Quantum free energy of two oscillators with a biquadratic coupling at T = 1/3

With ħ and Boltzmann's constant 1, H = (p_x² + p_y²)/2 + V on the whole plane, and V = (1/2)x² + 2y² + (1/2)x²y². Bound F = −T ln Z, where Z = tr e^(−H/T).

Bounds are rounded outwards (lower ones down, upper ones up), and the gaps between them come from the printed numbers.

Take a Gaussian state centred at 0 with covariances [1/2, 0; 0, 1/4] in position and [3/5, 0; 0, 1] in momentum. By Wick, ⟨x²y²⟩ = 1/8, ⟨x²⟩ = 1/2 and ⟨y²⟩ = 1/4, so ⟨H⟩ = 4/5 + 1/16 + 1/4 + 1/2 = 129/80. The covariances' product has eigenvalues (n + ½)² = 1/4, 3/10, and those Bose occupations give the entropy S = Σ[(n + 1)ln(n + 1) − n ln n] ≈ 0.1940. Any state has ⟨H⟩ − TS ≥ F (Gibbs–Bogoliubov), so F ≤ 1.5479.

Oscillator states |n,m⟩ of frequencies 6/5 and 11/5 have ⟨H⟩ = (25/132)nm + (489/440)n + (2777/1320)m + 1373/880, whose lowest values are 1.560, 2.672, 3.664, 3.783, 4.894, 4.965. By Peierls's inequality their Boltzmann factors sum to at most Z, so all those with n, m ≤ 17 together give F ≤ 1.5476.

From below, V = (1/2)x² + 2y² + P with P = (1/2)(xy)² ≥ 0. Dropping P lowers every level, and leaves a harmonic well with floor 0 and ω² = 1, 4. The floor plus Σ T ln(2 sinh(ω/2T)), about 0.48298 + 0.99917, gives F ≥ 1.4821.

Golden–Thompson, tr e^(A+B) ≤ tr e^A e^B, puts F above its classical value: Z ≤ (T/2π) ∫e^(−V/T). The first factor is 0.05305, and interval arithmetic puts the integral at most 1.010, so F ≥ 0.9755.

Jensen's inequality for paths about their centroid (Feynman–Hibbs) smears V with variance 1/(12T) = 1/4 into (1/2)x²y² + (5/8)x² + (17/8)y² + 21/32. The same formula then bounds Z from below, with an integral of at least 0.12334, so F ≤ 1.6765.

Now keep P, and let Π project on the harmonic well's states of few quanta. The levels of ΠHΠ bound F from above. Replacing P by the smaller PΠ(ΠPΠ)⁻¹ΠP (Bazley–Fox) bounds it from below, and changes only finitely many harmonic levels, so the rest sum exactly. Gaps are relative to the estimated mean energy above V's minimum, Δ ≈ 1.60.
quanta | states | F ≥ | F ≤ | gap/Δ | time
1 | 3 | 1.5415 | 1.5508 | 0.58% | <0.01 s
2 | 6 | 1.5426 | 1.5455 | 0.18% | <0.01 s
4 | 15 | 1.54295 | 1.54318 | 0.014% | <0.01 s
6 | 28 | 1.542969 | 1.542990 | 0.0013% | <0.01 s
8 | 45 | 1.5429716 | 1.5429731 | 9.4×10⁻⁵% | <0.01 s
12 | 91 | 1.5429717 | 1.5429719 | 1.3×10⁻⁵% | 0.02 s
With 15 states the first levels lie in [1.5559, 1.5561], [2.660, 2.664], [3.654, 3.659], [3.752, 3.759], [4.81, 4.93], [4.946, 4.956].

These are the bounds on F over a range of temperatures, with each simple method's parameters chosen anew.
T | harmonic: F ≥ | classical: F ≥ | 91 states | Gaussian: F ≤ | Peierls: F ≤ | Hibbs: F ≤
2/3 | 1.297 | 1.046 | [1.386, 1.387] | 1.393 | 1.394 | 1.412
1/3 | 1.482 | 0.975 | [1.542, 1.543] | 1.548 | 1.548 | 1.677
1/6 | 1.499 | 0.715 | [1.555, 1.556] | 1.560 | 1.559 | 2.134
1/12 | 1.499 | 0.472 | [1.555, 1.556] | 1.560 | 1.558 | 3.511